Barta's bound for the Heisenberg model on an 8-site fragment of the honeycomb lattice

For 8 spins 1/2, H = Σ Sᵢ·Sⱼ over 7 bonds: 1–2, 2–3, 2–5, 3–6, 4–7, 6–7, 7–8. Bound the lowest energy E with total Sᶻ = 0, and the step from E to the lowest energy with Sᶻ = 1.

Bounds are rounded outwards (lower ones down, upper ones up) unless marked “about”. Errors and the step's range come from the printed bounds.

Rotating the sublattice {1,3,5,7} by π about z (Marshall) makes every exchange element −1/2, so E ≥ min Hψ/ψ for any ψ > 0 on the 70 configurations with 4 spins down. By Lieb–Mattis the ground state has spin (4 − 4)/2 = 0, so E is its energy. If a counts antiparallel bonds, ψ = 1 has Hψ/ψ = 1.75 − a. As a is at most 7 and averages 7×2×4×4/(8×7) = 4, −5.25 ≤ E ≤ −2.250.

Take ψ = tᵃ with t = 1.32. Exchanging an antiparallel bond's spins adds −½t^(the change in a) to the diagonal energy. The worst configuration at each a:
a | configurations | down spins of the worst | Hψ/ψ
7 | 2 | {1,3,5,7} | −1.75 − ½(5t⁻² + 2t⁻³) ≥ −3.620
5 | 26 | {1,5,6,7} | −0.75 − ½(t² + 4) ≥ −3.622
4 | 22 | {1,3,4,6} | −0.25 − ½(2t + 2) ≥ −2.570
3 | 10 | {1,2,3,4} | 0.25 − ½(3t²) ≥ −2.364
2 | 8 | {1,2,4,5} | 0.75 − ½(t³ + t²) ≥ −1.272
1 | 2 | {1,2,3,5} | 1.25 − ½(t²) ≥ 0.378
So E ≥ −3.622. Raising t worsens the row a = 5, and lowering it a = 7. Numerically, those values of a hold 53% and 34% of the true state's weight.

For comparison, H is the sum of the stars of 1, 2 and 3 bonds around {1,3,5,7}, with the minima −(1 + 2)/4, −(2 + 2)/4 and −(3 + 2)/4, so E ≥ −2×0.75 − 1 − 1.25 = −3.75.

The eigenvector certifies −3.00269 ≤ E ≤ −3.00268. Barta's and Rayleigh's bounds, each optimized, with parameters counted after symmetry and errors relative to that upper end:
  tᵃ (1 parameter): −3.621 (21%) and −2.932 (2.4%)
  a factor per bond (3 parameters): −3.107 (3.5%) and −2.965 (1.3%)
  + pairs at distance 2 (6 parameters): −3.073 (2.3%) and −2.988 (0.49%)
  + all pairs (7 parameters): −3.037 (1.1%) and −2.990 (0.42%)
Rayleigh's best t is about 1.641, and at its unrounded value Barta's bound is about −4.1.

With 3 spins down, such functions give [−2.977, −2.95595]. So by them alone the singlet–triplet gap lies between −2.977 + 2.99 = 0.013 and −2.95595 + 3.037 = 0.08105. That sector's eigenvector certifies [−2.95599, −2.95598], and the two eigenvectors narrow the difference to [0.04669, 0.04671].